Two-electron density-matrix bounds for isothiazole (C₃H₃NS), (12e, 11o)

The model geometry is planar Cs, with these bond lengths in Å: C1–C2 1.41; C1–C3 1.36; C2–N 1.31; N–S 1.63; C3–S 1.71; C1–H1 1.07; C2–H2 1.08; C3–H3 1.07. Angles: C3–C1–C2 110°, N–C2–C1 116°, H1–C1–C2 125°, H2–C2–C1 125°, H3–C3–C1 129°. H is the Coulomb Hamiltonian of 12 electrons in the 11 natural orbitals of a ¹A′ CASSCF/def2-SVP solution, with 16 inner orbitals (15 a′, 1 a″) kept full. This finite model is defined by its integrals in double precision, and its lower bounds say nothing about the continuum.

Orbitals (Cs labels; main atomic weights):
1 (a″): π(N–S, C3–S); S 3p 81%, C3 2p 10%
2 (a′): σ(C2–N, C2–H2); H2 1s 29%, C2 2s 24%, C2 2p 21%
3 (a′): σ(C2–N, C2–H2); C2 2p 44%, N 2p 31%
4 (a′): σ(N–S); N 2p 50%, S 3p 39%
5 (a″): π(C–C, C–N); C2 2p 38%, C1 2p 37%
6 (a″): π(C2–N, C1–C3); N 2p 41%, C3 2p 33%
7 (a″): π*(C–N, N–S, C–S, C–C); C3 2p 31%, N 2p 29%, C2 2p 16%
8 (a″): π*(C–C, C–N); C1 2p 39%, C2 2p 34%
9 (a′): σ*(N–S); S 3p 41%, N 2p 28%
10 (a′): σ*(C2–N, C2–H2); C2 2s 33%, N 2p 24%, C2 2p 18%
11 (a′): σ*(C2–H2); H2 1s 43%, C2 2p 39%

The determinant Φ with occupations |22222200000⟩ lies at −567.0358 hartree. E is H's lowest singlet eigenvalue, in millihartree (mEh) from there, and −E will be called the correlation energy. How closely does each positivity condition bound E, and what does it forbid?

Energy bounds are rounded outwards (lower ones down, upper ones up). The gaps and percentages that follow come from the printed numbers, and are rounded down where marked ≥.

⟨H⟩ is linear in the one- and two-electron density matrices (the moments), so its minimum under conditions that every state obeys is a lower bound, here certified in interval arithmetic. The minimizing moments are called the optimum. With annihilators a, occupations n = a†a and their total N, ⟨B†B⟩ ≥ 0 for any linear combination B of monomials aa (D), a†a† (Q) or a†a (G). For aaa (T1) or a†aa (T2), the three-electron terms cancel in ⟨B†B + BB†⟩ ≥ 0. The moments are spin-invariant, and obey the sum rules ⟨X(N − 12)⟩ = ⟨XS_z⟩ = 0 for X = 1 or a†a. So the 12 electrons form 21 singlet and 45 triplet pairs, and the 10 holes 15 and 30. The 1,957 distinct moments fill blocks of these sizes.
operators | A′ | A″
D, Q, spin 0 | 36 | 30
D, Q, spin 1 | 25 | 30
G, spin 0 | 61 | 60
G, spin 1 | 61 | 60
T1, spin 1/2 | 220 | 220
T1, spin 3/2 | 80 | 85
T2, spin 1/2 | 666 | 665
T2, spin 3/2 | 300 | 305

H couples Φ by V = 110 mEh to a function with occupations |22221111000⟩ that lies Δ = 874 above it, so those two alone reach about Δ/2 − √(V² + Δ²/4) = −14. Full CI (30,592 ¹A′ functions) gives a state Ψ with the leading weights |22222200000⟩ 0.899, |22221111000⟩ 0.020, |22222020000⟩ 0.018, |22220202000⟩ 0.0071, |22202200200⟩ 0.0056, |22212110100⟩ 0.0039 and occupations 1.989, 1.982, 1.979, 1.972, 1.951, 1.918, 0.087, 0.054, 0.029, 0.022, 0.018. Ψ proves E ≤ −142.319 and is numerically exact, so a lower bound's gap to that is its own slack. Among cheaper upper bounds, CISD (256 functions) gives −131.2, CISDT (1,756 functions) gives −132.5 and CISDTQ (6,814 functions) gives −141.93.

In the ladder, Pauli caps each spin orbital at one electron. An eigenvalue is the least value of a condition's mean square over B with coefficients of norm 1, and the last column has those below −10⁻⁵ of the next two conditions, at each optimum.
conditions | E ≥ | gap | gap over −E | seconds | eigenvalues
D | −9722 | 9579.681 | 6731% | 2.5 | Q −4.9, G −30
D+Pauli | −7069 | 6926.681 | 4867% | 2.2 | Q −1.0, G −9.6
DQ | −2046 | 1903.681 | 1338% | 2.7 | G −4.0, T1 −0.50
DG | −173.6 | 31.281 | 22% | 2.9 | Q −0.044, T1 −0.044
DQG | −163.0 | 20.681 | 15% | 3.2 | T1 −0.0085, T2 −0.016
DQG+T1 | −150.51 | 8.191 | 5.8% | 7.6 | T2 −0.0050
DQG+T2 | −143.161 | 0.842 | 0.59% | 92 | T1 −0.00003
DQG+T1+T2 | −143.160 | 0.841 | 0.59% | 136 | –

D alone lets orbital 2 [σ(C2–N, C2–H2)] hold 4.59 electrons, and Pauli closes 28% of the D gap.

The D+Pauli optimum violates Q, for example on orbital 4 [σ(N–S)]. For B = a†₄↑a†₄↓, B†B = (1−n₄↑)(1−n₄↓) = 1 − n₄↑ − n₄↓ + n₄↑n₄↓ has the mean 0.007 in Ψ, but −0.794 in that optimum. In all, Q closes 73% of the D+Pauli gap. Imposing this inequality alone gives E ≥ −6980, or 1.8% of the gain from Q.

The DQ optimum violates G, for example on orbitals 7 [π*(C–N, N–S, C–S, C–C)] and 10 [σ*(C2–N, C2–H2)]. For B = a†₇↑a₁₀↓, B†B = (1−n₇↑)n₁₀↓ = n₁₀↓ − n₇↑n₁₀↓ has the mean 0.009 in Ψ, but −0.670 in that optimum. In all, G closes 99% of the DQ gap. Imposing this inequality alone gives E ≥ −2042, or 0.2% of the gain from G. All of G on these 2 orbitals gives E ≥ −2038, or 0.4% of that gain.

The DG optimum violates Q, for example on orbitals 1 [π(N–S, C3–S)] and 7 [π*(C–N, N–S, C–S, C–C)]. Take B₁ = a†₇↑a†₇↓ and B₂ = a†₁↑a†₁↓.
rounded mean of | Ψ | DG
B₁†B₁ = (1−n₇↑)(1−n₇↓) = 1 − n₇↑ − n₇↓ + n₇↑n₇↓ | 0.938 | 0.938
B₂†B₂ = (1−n₁↑)(1−n₁↓) = 1 − n₁↑ − n₁↓ + n₁↑n₁↓ | 0.002 | 0.002
B₁†B₂ = a₇↓a₇↑a†₁↑a†₁↓ = a†₁↑a†₁↓a₇↓a₇↑ | −0.038 | −0.089
In the last column the cross term's size exceeds the Cauchy–Schwarz limit √(0.938×0.002) = 0.043. For B = B₁ + 7B₂, ⟨B†B⟩ = 0.938 + 49×0.002 − 14×0.089 = −0.210, against 0.504 in Ψ. In all, Q closes 34% of the DG gap. Imposing this 2×2 block alone gives E ≥ −173.2, or 3.8% of the gain from Q. All of Q on these 2 orbitals gives E ≥ −172.8, or 7.5% of that gain.

The DQG optimum violates T1, for example on orbitals 5 [π(C–C, C–N)], 6 [π(C2–N, C1–C3)] and 8 [π*(C–C, C–N)]. Take B₁ = a₈↑a₆↓a₆↑ and B₂ = a₈↑a₅↓a₅↑ (braces are anticommutators).
rounded mean of | Ψ | DQG
{B₁†, B₁} = n₆↑n₆↓n₈↑ + (1−n₆↑)(1−n₆↓)(1−n₈↑) = 1 − n₆↑ − n₆↓ − n₈↑ + n₆↑n₆↓ + n₆↑n₈↑ + n₆↓n₈↑ | 0.0283 | 0.0275
{B₂†, B₂} = n₅↑n₅↓n₈↑ + (1−n₅↑)(1−n₅↓)(1−n₈↑) | 0.0099 | 0.0060
{B₁†, B₂} = [n₈↑ + (1−n₈↑)]a†₆↑a†₆↓a₅↓a₅↑ = a†₆↑a†₆↓a₅↓a₅↑ | 0.0125 | 0.0152
In the last column the cross term's size exceeds the Cauchy–Schwarz limit √(0.0275×0.0060) = 0.0128. For B = B₁ − 2B₂, ⟨B†B + BB†⟩ = 0.0275 + 4×0.0060 − 4×0.0152 = −0.0093, against 0.0179 in Ψ. In all, T1 closes 60% of the DQG gap. Imposing this 2×2 block alone gains next to nothing. All of T1 on these 3 orbitals gains next to nothing.

The DQG optimum violates T2, for example on orbitals 5 [π(C–C, C–N)], 6 [π(C2–N, C1–C3)], 7 [π*(C–N, N–S, C–S, C–C)] and 8 [π*(C–C, C–N)]. Take B₁ = a†₅↓a₈↑a₆↑ and B₂ = a†₅↓a₇↑a₅↑.
rounded mean of | Ψ | DQG
{B₁†, B₁} = (1−n₅↓)n₆↑n₈↑ + n₅↓(1−n₆↑)(1−n₈↑) = n₅↓ − n₅↓n₆↑ − n₅↓n₈↑ + n₆↑n₈↑ | 0.0317 | 0.0350
{B₂†, B₂} = n₅↑(1−n₅↓)n₇↑ + (1−n₅↑)n₅↓(1−n₇↑) | 0.0060 | 0.0002
{B₁†, B₂} = [(1−n₅↓) + n₅↓]a†₆↑a†₈↑a₇↑a₅↑ = a†₆↑a†₈↑a₇↑a₅↑ | −0.0110 | −0.0095
In the last column the cross term's size exceeds the Cauchy–Schwarz limit √(0.0350×0.0002) = 0.0026. For B = B₁ + 3B₂, ⟨B†B + BB†⟩ = 0.0350 + 9×0.0002 − 6×0.0095 = −0.0202, against 0.0197 in Ψ. In all, T2 closes 96% of the DQG gap. Imposing this 2×2 block alone gains next to nothing. All of T2 on these 4 orbitals gives E ≥ −161.78, or 6.1% of the gain from T2.

The DQG+T1 optimum violates T2, for example on orbitals 1 [π(N–S, C3–S)], 6 [π(C2–N, C1–C3)], 7 [π*(C–N, N–S, C–S, C–C)], 8 [π*(C–C, C–N)] and 9 [σ*(N–S)]. Take B₁ = a†₆↓a₇↑a₆↑, B₂ = a†₈↓a₈↑a₇↑, B₃ = a†₉↓a₉↑a₇↑ and B₄ = a†₁↓a₇↑a₁↑.
rounded mean of | Ψ | DQG+T1
{B₁†, B₁} = n₆↑(1−n₆↓)n₇↑ + (1−n₆↑)n₆↓(1−n₇↑) = n₆↓ − n₆↑n₆↓ + n₆↑n₇↑ − n₆↓n₇↑ | 0.01639 | 0.01570
{B₂†, B₂} = n₇↑n₈↑(1−n₈↓) + (1−n₇↑)(1−n₈↑)n₈↓ | 0.00677 | 0.00680
{B₃†, B₃} = n₇↑n₉↑(1−n₉↓) + (1−n₇↑)(1−n₉↑)n₉↓ | 0.00478 | 0.00403
{B₄†, B₄} = n₁↑(1−n₁↓)n₇↑ + (1−n₁↑)n₁↓(1−n₇↑) | 0.00208 | 0.00199
{B₁†, B₂} = −[n₇↑ + (1−n₇↑)]a†₆↑a†₈↓a₈↑a₆↓ = −a†₆↑a†₈↓a₈↑a₆↓ | 0.00717 | 0.00763
{B₁†, B₃} = −[n₇↑ + (1−n₇↑)]a†₆↑a†₉↓a₉↑a₆↓ = −a†₆↑a†₉↓a₉↑a₆↓ | −0.00070 | −0.00118
{B₁†, B₄} = [n₇↑ + (1−n₇↑)]a†₁↓a†₆↑a₆↓a₁↑ = a†₁↓a†₆↑a₆↓a₁↑ | −0.00038 | −0.00066
{B₂†, B₃} = [n₇↑ + (1−n₇↑)]a†₈↑a†₉↓a₉↑a₈↓ = a†₈↑a†₉↓a₉↑a₈↓ | −0.00022 | 0.00019
{B₂†, B₄} = −[n₇↑ + (1−n₇↑)]a†₁↓a†₈↑a₈↓a₁↑ = −a†₁↓a†₈↑a₈↓a₁↑ | 0.00146 | 0.00212
{B₃†, B₄} = −[n₇↑ + (1−n₇↑)]a†₁↓a†₉↑a₉↓a₁↑ = −a†₁↓a†₉↑a₉↓a₁↑ | −0.00029 | −0.00045
For B = 2B₁ − 4B₂ + B₃ + 5B₄, the last column gives ⟨B†B + BB†⟩ = 4×0.01570 + 16×0.00680 + 0.00403 + 25×0.00199 − 16×0.00763 − 4×0.00118 − 20×0.00066 − 8×0.00019 − 40×0.00212 − 10×0.00045 = −0.00544, against 0.04600 in Ψ. In all, T2 closes 90% of the DQG+T1 gap. Imposing this 4×4 block alone gains next to nothing. All of T2 on these 5 orbitals gives E ≥ −150.47, or 0.5% of the gain from T2.

The optima's moments, here and above, are uncertified. In this selection, n with no arrow counts both spins, and S is an orbital's spin.
rounded mean of | Ψ | DQG+T1+T2 | DQG+T1 | DQG | DQ
n₁ | 1.989 | 1.989 | 1.986 | 1.983 | 1.502
n₂ | 1.982 | 1.982 | 1.980 | 1.977 | 1.005
n₃ | 1.979 | 1.978 | 1.975 | 1.976 | 1.004
n₄ | 1.972 | 1.971 | 1.969 | 1.967 | 1.003
n₅ | 1.951 | 1.950 | 1.948 | 1.942 | 1.177
n₆ | 1.918 | 1.917 | 1.913 | 1.907 | 1.283
n₇ | 0.087 | 0.089 | 0.096 | 0.104 | 1.026
n₈ | 0.054 | 0.055 | 0.058 | 0.064 | 1.007
n₉ | 0.029 | 0.029 | 0.033 | 0.034 | 0.999
n₁₀ | 0.022 | 0.022 | 0.023 | 0.025 | 0.997
n₁₁ | 0.018 | 0.018 | 0.019 | 0.022 | 0.997
a†₇↑a†₇↓a₆↓a₆↑ | −0.135 | −0.135 | −0.138 | −0.146 | −0.001
a†₈↑a†₈↓a₅↓a₅↑ | −0.086 | −0.087 | −0.093 | −0.109 | 0.000
a†₉↑a†₉↓a₄↓a₄↑ | −0.078 | −0.079 | −0.080 | −0.084 | 0.013
S₇·S₈ | −0.012 | −0.012 | −0.010 | −0.006 | 0.000
S₅·S₆ | −0.012 | −0.012 | −0.009 | −0.009 | 0.000

So −143.160 ≤ E ≤ −142.319. CISD provably holds at least 131.2/163.0 ≥ 80.4% of the correlation energy by DQG, and 131.2/143.160 ≥ 91.6% by DQG+T1+T2.